Casimir inequalities for a spin-(½, 1) Heisenberg strip with two sites, two triangles and four squares per cell

Each cell n ∈ ℤ has spins aₙ and bₙ of lengths ½ and 1 (ħ = 1), and

H = Σₙ [2 (aₙ·bₙ + bₙ·aₙ₊₂) + aₙ·aₙ₊₁ + bₙ·bₙ₊₁ + aₙ·bₙ₊₁].

Bound the ground-state energy per cell, e, in exact rationals by adding angular momenta.

Bounds and percentage ranges are rounded outwards (lower ends down, upper ends up), but a fraction's decimal after ≈ is rounded to the nearest. The gap and percentages come from the printed bounds.

Averaged over n, let x = ⟨aₙ·bₙ⟩, y = ⟨aₙ·aₙ₊₁⟩, z = ⟨bₙ·bₙ₊₁⟩, u = ⟨aₙ·bₙ₊₁⟩ and v = ⟨bₙ·aₙ₊₂⟩, so that e = 2x + y + z + u + 2v. A block here is two groups of spins, with one coupling inside each and one between them. The pairs in a group of total length A add up to [A(A + 1) − Σs(s + 1)]/2, and groups of lengths A ≥ B have a scalar product in [−B(A + 1), AB]. A block's lowest level is a linear inequality on the means, and a linear program combines these.

Single bonds give x ≥ −1, y ≥ −3/4, z ≥ −2, u ≥ −1 and v ≥ −1, so e ≥ −2 − 3/4 − 2 − 1 − 2 = −31/4 = −7.75.

Blocks of three spins:
- (a₁ + b₁ + b₂)² ≥ 3/4 (spin ½ or more) puts its three pairs' sum at or above (3/4 − 3/4 − 2×2)/2, so x + z + u ≥ −2 (the last optimum had −4).
- a₃·(b₁ + b₃) ≥ −½×(2 + 1), so x + v ≥ −3/2 (was −2).
- a₃·(b₁ + a₂) ≥ −½×(3/2 + 1), so y + v ≥ −5/4 (was −7/4).
Then e = (x + z + u) + (x + v) + (y + v) ≥ −2 − 3/2 − 5/4 = −19/4 = −4.75. An optimal point is x = −1/2, y = −1/4, z = −3/2, u = 0, v = −1. Such blocks of four, five or six gain nothing in x, y, z, u and v alone.

Bring in the uncoupled p = ⟨bₙ·aₙ₊₁⟩ and q = ⟨bₙ·bₙ₊₂⟩, which must cancel in the end:
- With b₁ + a₂ + b₂ + b₃ of length ½, 3/2, 5/2 or 7/2, 3 a₃·(b₁ + a₂ + b₂ + b₃) + b₁·a₂ + b₁·b₂ + b₁·b₃ + a₂·b₂ + a₂·b₃ + b₂·b₃ is at least −9/4 − 3 = −21/4, −15/4 − 3/2 = −21/4, −21/4 + 1 = −17/4 or −27/4 + 9/2 = −9/4, so 4x + 3y + 2z + u + 3v + 4p + q ≥ −21/4.
- With b₂ + a₃ + b₃ of length ½, 3/2 or 5/2, (b₁ + a₂ + a₄)·(b₂ + a₃ + b₃) + 2 (b₂·a₃ + b₂·b₃ + a₃·b₃) is at least −3/2 − 4 = −11/2, −9/2 − 1 = −11/2 or −7 + 4 = −3, so 3x + 2y + 3z + u + 2v + 3p + q ≥ −11/2.
- With b₂ + a₃ + b₃ of length ½, 3/2 or 5/2, 3 (b₁ + a₂ + b₄)·(b₂ + a₃ + b₃) + 7 (b₂·a₃ + b₂·b₃ + a₃·b₃) is at least −21/4 − 14 = −77/4, −63/4 − 7/2 = −77/4 or −105/4 + 14 = −49/4, so 10x + 3y + 13z + 6u + 3v + 7p + 6q ≥ −77/4.
- With b₁ + a₂ + b₃ of length ½, 3/2 or 5/2, 5 a₃·(b₁ + a₂ + b₃) + b₁·a₂ + b₁·b₃ + a₂·b₃ is at least −15/4 − 2 = −23/4, −25/4 − 1/2 = −27/4 or −35/4 + 2 = −27/4, so 5x + 5y + u + 5v + p + q ≥ −27/4.
- With b₁ + a₃ of length ½ or 3/2, −3 a₂·(b₁ + a₃) + b₁·a₃ is at least −3/4 − 1 = −7/4 or −9/4 + 1/2 = −7/4, so −3y + v − 3p ≥ −7/4.
- With a₂ + b₃ of length ½ or 3/2, −3 b₁·(a₂ + b₃) + 2 a₂·b₃ is at least −3/2 − 2 = −7/2 or −9/2 + 1 = −7/2, so 2u − 3p − 3q ≥ −7/2.
Then e = (5/63)(4x + 3y + 2z + u + 3v + 4p + q) + (1/7)(3x + 2y + 3z + u + 2v + 3p + q) + (2/63)(10x + 3y + 13z + 6u + 3v + 7p + 6q) + (59/315)(5x + 5y + u + 5v + p + q) + (5/27)(−3y + v − 3p) + (1/5)(2u − 3p − 3q) + (7/27)v ≥ −5/12 − 11/14 − 11/18 − 177/140 − 35/108 − 7/10 − 7/27 = −157/36 ≈ −4.3611. An optimal point is x = −2/9, y = −7/36, z = −11/9, u = −1/2, v = −1, p = 4/9, q = 7/18.

Bring in the uncoupled r = ⟨aₙ·aₙ₊₂⟩ and t = ⟨bₙ·aₙ₊₃⟩, which must cancel in the end:
- With b₁ + a₂ + a₃ + b₃ + a₄ of length ½, 3/2, 5/2 or 7/2, 5 b₂·(b₁ + a₂ + a₃ + b₃ + a₄) + 2 (b₁·a₂ + b₁·a₃ + b₁·b₃ + b₁·a₄ + a₂·a₃ + a₂·b₃ + a₂·a₄ + a₃·b₃ + a₃·a₄ + b₃·a₄) is at least −5 − 11/2 = −21/2, −25/2 − 5/2 = −15, −35/2 + 5/2 = −15 or −45/2 + 19/2 = −13, so 7x + 4y + 10z + 2u + 7v + 9p + 2q + 2r + 2t ≥ −15.
- With b₁ + a₂ + b₃ + a₄ and b₂ + a₃ of lengths (0, ½), (0, 3/2), (1, ½), (1, 3/2), (2, ½), (2, 3/2), (3, ½) or (3, 3/2), 6 (b₂ + a₃)·(b₁ + a₂ + b₃ + a₄) + 3 (b₁·a₂ + b₁·b₃ + b₁·a₄ + a₂·b₃ + a₂·a₄ + b₃·a₄) + 10 b₂·a₃ is at least −73/4, −13/4, −85/4, −61/4, −73/4, −85/4, −49/4 or −85/4, so 12x + 12y + 12z + 3u + 12v + 16p + 3q + 3r + 3t ≥ −85/4.
- With b₁ + a₂ + a₃ + b₃ of length 0, 1, 2 or 3, −4 a₄·(b₁ + a₂ + a₃ + b₃) + b₁·a₂ + b₁·a₃ + b₁·b₃ + a₂·a₃ + a₂·b₃ + a₃·b₃ is at least 0 − 11/4 = −11/4, −2 − 7/4 = −15/4, −4 + 1/4 = −15/4 or −6 + 13/4 = −11/4, so x − 3y + u + v − 3p + q − 4r − 4t ≥ −15/4.
- With b₁ + a₃ + b₃ of length ½, 3/2 or 5/2, −3 a₄·(b₁ + a₃ + b₃) + b₁·a₃ + b₁·b₃ + a₃·b₃ is at least −3/4 − 2 = −11/4, −9/4 − 1/2 = −11/4 or −15/4 + 2 = −7/4, so x − 3y + v − 3p + q − 3t ≥ −11/4.
- With a₁ + b₁ and b₂ + a₃ of lengths (½, ½), (½, 3/2), (3/2, ½) or (3/2, 3/2), 3 (a₁ + b₁)·(b₂ + a₃) + 5 a₁·b₁ + b₂·a₃ is at least −9/4 − 5 − 1 = −33/4, −15/4 − 5 + 1/2 = −33/4, −15/4 + 5/2 − 1 = −9/4 or −45/4 + 5/2 + 1/2 = −33/4, so 5x + 3z + 3u + 3v + p + 3r ≥ −33/4.
- With b₁ + a₃ and a₂ + a₄ of lengths (½, 0), (½, 1), (3/2, 0) or (3/2, 1), −6 (b₁ + a₃)·(a₂ + a₄) + 4 b₁·a₃ + 3 a₂·a₄ is at least 0 − 4 − 9/4 = −25/4, −3 − 4 + 3/4 = −25/4, 0 + 2 − 9/4 = −1/4 or −9 + 2 + 3/4 = −25/4, so −12y + 4v − 6p + 3r − 6t ≥ −25/4.
- With b₁ + a₄ and a₂ + b₃ of lengths (½, ½), (½, 3/2), (3/2, ½) or (3/2, 3/2), −3 (b₁ + a₄)·(a₂ + b₃) + b₁·a₄ + 3 a₂·b₃ is at least −3/4 − 1 − 3 = −19/4, −9/4 − 1 + 3/2 = −7/4, −9/4 + 1/2 − 3 = −19/4 or −27/4 + 1/2 + 3/2 = −19/4, so 3u − 6p − 3q − 3r + t ≥ −19/4.
- With a₁ + b₂ of length ½ or 3/2, −3 a₃·(a₁ + b₂) + a₁·b₂ is at least −3/4 − 1 = −7/4 or −9/4 + 1/2 = −7/4, so u − 3p − 3r ≥ −7/4.
Then e = (74/1865)(7x + 4y + 10z + 2u + 7v + 9p + 2q + 2r + 2t) + (99/2984)(12x + 12y + 12z + 3u + 12v + 16p + 3q + 3r + 3t) + (567/2984)(5x + 5y + u + 5v + p + q) + (161/14920)(x − 3y + u + v − 3p + q − 4r − 4t) + (8/373)(x − 3y + v − 3p + q − 3t) + (51/746)(5x + 3z + 3u + 3v + p + 3r) + (51/1492)(−12y + 4v − 6p + 3r − 6t) + (399/2984)(3u − 6p − 3q − 3r + t) + (21/1492)(u − 3p − 3r) ≥ −222/373 − 8415/11936 − 15309/11936 − 483/11936 − 22/373 − 1683/2984 − 1275/5968 − 7581/11936 − 147/5968 = −12293/2984 ≈ −4.1196.

All two-group blocks of up to six among seven consecutive spins (ordered a₁, b₁, a₂, …), with 12 unknowns, give e ≥ −4.0686 from 11 inequalities, a separate certificate that is not printed. The uncoupled p, q, r and t were picked with hindsight, by trying subsets of the means in this program's certificate.

From above, take products of blocks in which two groups at full length are coupled to their least total spin. The projection theorem gives the moments, and a bond between blocks has their product. Periods of 1, 2, 3 and 4 cells were searched.
- Single spins, repeated every two cells: point a₁, b₂ up and b₁, a₂ down. Then x = −1/2, y = −1/4, z = −1, u = 1/2 and v = −1/2, so e ≤ −11/4 = −2.75.
- Pairs: nothing lower was found.
- Up to four spins, repeated every four cells: couple b₁ + b₃ (spin 2) with a₃ to total spin 3/2, pointing down, so that, for example, ⟨b₁·a₃⟩ = −3/4, ⟨bᶻ₁⟩ = −9/10 and ⟨aᶻ₃⟩ = 3/10; couple b₂ + b₄ + a₅ (spin 5/2) with a₄ to total spin 2, pointing up, so that, for example, ⟨b₂·a₄⟩ = −7/10, ⟨a₄·a₅⟩ = −7/20, ⟨bᶻ₂⟩ = 14/15, ⟨aᶻ₅⟩ = 7/15 and ⟨aᶻ₄⟩ = −1/3; point a₂ down. Then x = (−21/50 − 7/15 − 3/4 − 7/10)/4 = −701/1200, y = (−7/30 − 3/20 − 1/10 − 7/20)/4 = −5/24, z = −21/25, u = (98/225 + 9/20 + 7/25 + 3/10)/4 = 1319/3600 and v = (−3/4 − 7/10 − 21/50 − 7/15)/4 = −701/1200, so e ≤ −10867/3600 ≈ −3.0186.

Numerically, weighted clusters of 10 spins certify e ≥ −3.844 (2 s for the best cluster tried), and a matrix-product state of bond dimension 32 certifies e ≤ −3.779 (0.8 s). The gap between the rational bounds −4.0686 (from all two-group blocks) and −10867/3600 is 1.05, about 28% of |e| ≈ 3.779. By the numerical bounds, the rational lower bound's own error is 21 to 28% of that gap.

The matrix-product state has x = −0.6345, y = −0.2300, z = −1.1450, u = 0.3247, v = −0.7302, p = 0.4651, q = 0.7577, r = 0.1784 and t = 0.3741 (uncertified). Its excess over −12293/2984 is the sum of each inequality's slack times its multiplier:

inequality | slack | multiplier | product
7x + 4y + 10z + 2u + 7v + 9p + 2q + 2r + 2t ≥ −15 | 0.5328 | 74/1865 | 0.0211
12x + 12y + 12z + 3u + 12v + 16p + 3q + 3r + 3t ≥ −85/4 | 0.7199 | 99/2984 | 0.0239
5x + 5y + u + 5v + p + q ≥ −27/4 | 0.3240 | 567/2984 | 0.0616
x − 3y + u + v − 3p + q − 4r − 4t ≥ −15/4 | 0.5524 | 161/14920 | 0.0060
x − 3y + v − 3p + q − 3t ≥ −11/4 | 0.3154 | 8/373 | 0.0068
5x + 3z + 3u + 3v + p + 3r ≥ −33/4 | 1.4263 | 51/746 | 0.0975
−12y + 4v − 6p + 3r − 6t ≥ −25/4 | 1.5892 | 51/1492 | 0.0543
3u − 6p − 3q − 3r + t ≥ −19/4 | 0.4993 | 399/2984 | 0.0668
u − 3p − 3r ≥ −7/4 | 0.1442 | 21/1492 | 0.0020

These products, from the rounded means, add up to 0.3400.

With coupling J on the x and v bonds, e = Jx + y + z + u + Jv. Keep to coupled pairs. Other blocks then matter too, and give 2z + u ≥ −7/2, 5x + 3y + 3z + 6u ≥ −35/4, 2y + u ≥ −3/2, 2y + v ≥ −3/2, 2z + u + v ≥ −4, z ≥ −3/2, 2z + v ≥ −7/2 and u + v ≥ −3/2.

J | optimal x, y, z, u, v | e ≥
0 to 5/8 | 1/20, −1/2, −3/2, −1/2, −1/2 | −5/2 − (9/20)J
5/8 to 1 | −1/4, −1/4, −5/4, −1/2, −1 | −2 − (5/4)J
1 to 4 | −1/2, −1/4, −5/4, −1/4, −1 | −7/4 − (3/2)J